Rydberg blockade on a 20-site patch of the maple-leaf lattice, at detuning Δ = 1.5

20 atoms sit on a triangular grid of spacing 1 (dots are empty):
   1   2   .   .
 .   3   4   5   .
   6   7   8   9
10  11   .  12  13
  14  15  16  17
 .   .  18  19   .
   .   .  20   .
A radius of 1.9 blockades 66 pairs. No such pair may be doubly excited. In units of half the Rabi frequency, H = −Σ σˣᵢ − Δk on the allowed configurations, where k counts excited atoms and Δ = 1.5. Bound the lowest energy E₀.

Bounds, including those on Hψ/ψ, ⟨k⟩ and the cliques' levels, are rounded outwards (lower ones down, upper ones up). Widths come from the printed bounds.

Keeping the blockade only inside the cliques {1,3,6}, {2}, {4,5,7,8}, {9,12,13,17}, {10,11,14,15}, {16,18,19,20} enlarges the space, which can only lower the energy. Each clique is then a superatom whose drive grows as √size, with lowest level −(1.5 + √(2.25 + 4×4))/2 > −2.887, −(1.5 + √(2.25 + 4×3))/2 > −2.638 and −(1.5 + √(2.25 + 4×1))/2 = −2, so E₀ ≥ −4×2.887 − 2.638 − 2 = −16.186.

Off-diagonal elements are ≤ 0, so E₀ ≥ min Hψ/ψ for any ψ > 0 (Barta). The N(k) configurations with k excitations leave at most F(k) atoms free to be excited. Take ψ = 0.82ᵏ. Then Hψ/ψ (last column) is lowest for an excited set that leaves the most free:
k | N | such a set | its free atoms | F | −k/0.82 − 1.5k − 0.82F ≥
0 | 1 | {} | {1…20} | 20 | −16.4
1 | 20 | {20} | {1…15,17} | 16 | −15.84
2 | 124 | {17,20} | {1…8,10,11,14,15} | 12 | −15.28
3 | 282 | {1,5,13} | {10,11,14,15,18,19,20} | 7 | −13.9
4 | 225 | {1,5,13,20} | {10,11,14,15} | 4 | −14.16
5 | 43 | {2,6,8,15,17} | {20} | 1 | −14.42
6 | 1 | {2,6,8,15,17,20} | {} | 0 | −16.32
So this ψ gives E₀ ≥ −16.40. From above, ψ = 0.85ᵏ weights the rows by N×0.7225ᵏ ≈ 1, 14.5, 64.7, 106, 61.3, 8.47, 0.142. The unrounded weights give ⟨k⟩ ≥ 2.929, so E₀ ≤ −(1.5 + 2/0.85)⟨k⟩ ≤ −11.28.

Now let ψ be any function of k. Barta gives E₀ ≥ −14.39 if every ratio r(k) = ψ(k+1)/ψ(k) has F(k)r(k) ≤ 14.39 − 1.5k − k/r(k−1). Rounding each down:
  r(0) = 14.39/20 → 0.719
  r(1) = (14.39 − 1.5 − 1/0.719)/16 → 0.718
  r(2) = (14.39 − 3 − 2/0.718)/12 → 0.717
  r(3) = (14.39 − 4.5 − 3/0.717)/7 → 0.815
  r(4) = (14.39 − 6 − 4/0.815)/4 → 0.87
  r(5) = (14.39 − 7.5 − 5/0.87)/1 → 1.142
and finally 14.39 − 9 − 6/1.142 ≈ 0.14 ≥ 0. This is a tridiagonal eigenproblem with squared off-diagonals (k+1)F(k) = 20, 32, 36, 28, 20, 6. Rayleigh's upper bound replaces F(k) by its mean (k+1)N(k+1)/N(k), giving 20, 2²×124/20 ≈ 24.8, 3²×282/124 ≈ 20.5, 4²×225/282 ≈ 12.8, 5²×43/225 ≈ 4.78, 6²×1/43 ≈ 0.837.

Barta's and Rayleigh's bounds, each optimized separately, with parameters counted after symmetry and widths relative to the 3.2244 that driving provably gains below −9:
  ψ(k), from the two tridiagonal eigenvalues (6 parameters): [−14.3829, −11.4225], 92%
  a factor per excited atom (20 parameters, 0.1 s): [−14.8685, −12.1451], 84%
  × a function of k (25 parameters): [−13.6781, −12.1561], 47%
  × a factor per free atom (44 parameters, 0.2 s): [−12.6490, −12.1934], 14%
  eigenvector (all 696 configurations): [−12.2245, −12.2244]

Elsewhere ψ(k) gives [−4.14, −3.73] at Δ = −4, [−9.87, −7.91] at Δ = 0, [−16.30, −13.14] at Δ = 2 and [−120.31, −120.04] at Δ = 20. For large Δ the ends approach −6Δ − 6/Δ and −6Δ − 0.837/Δ.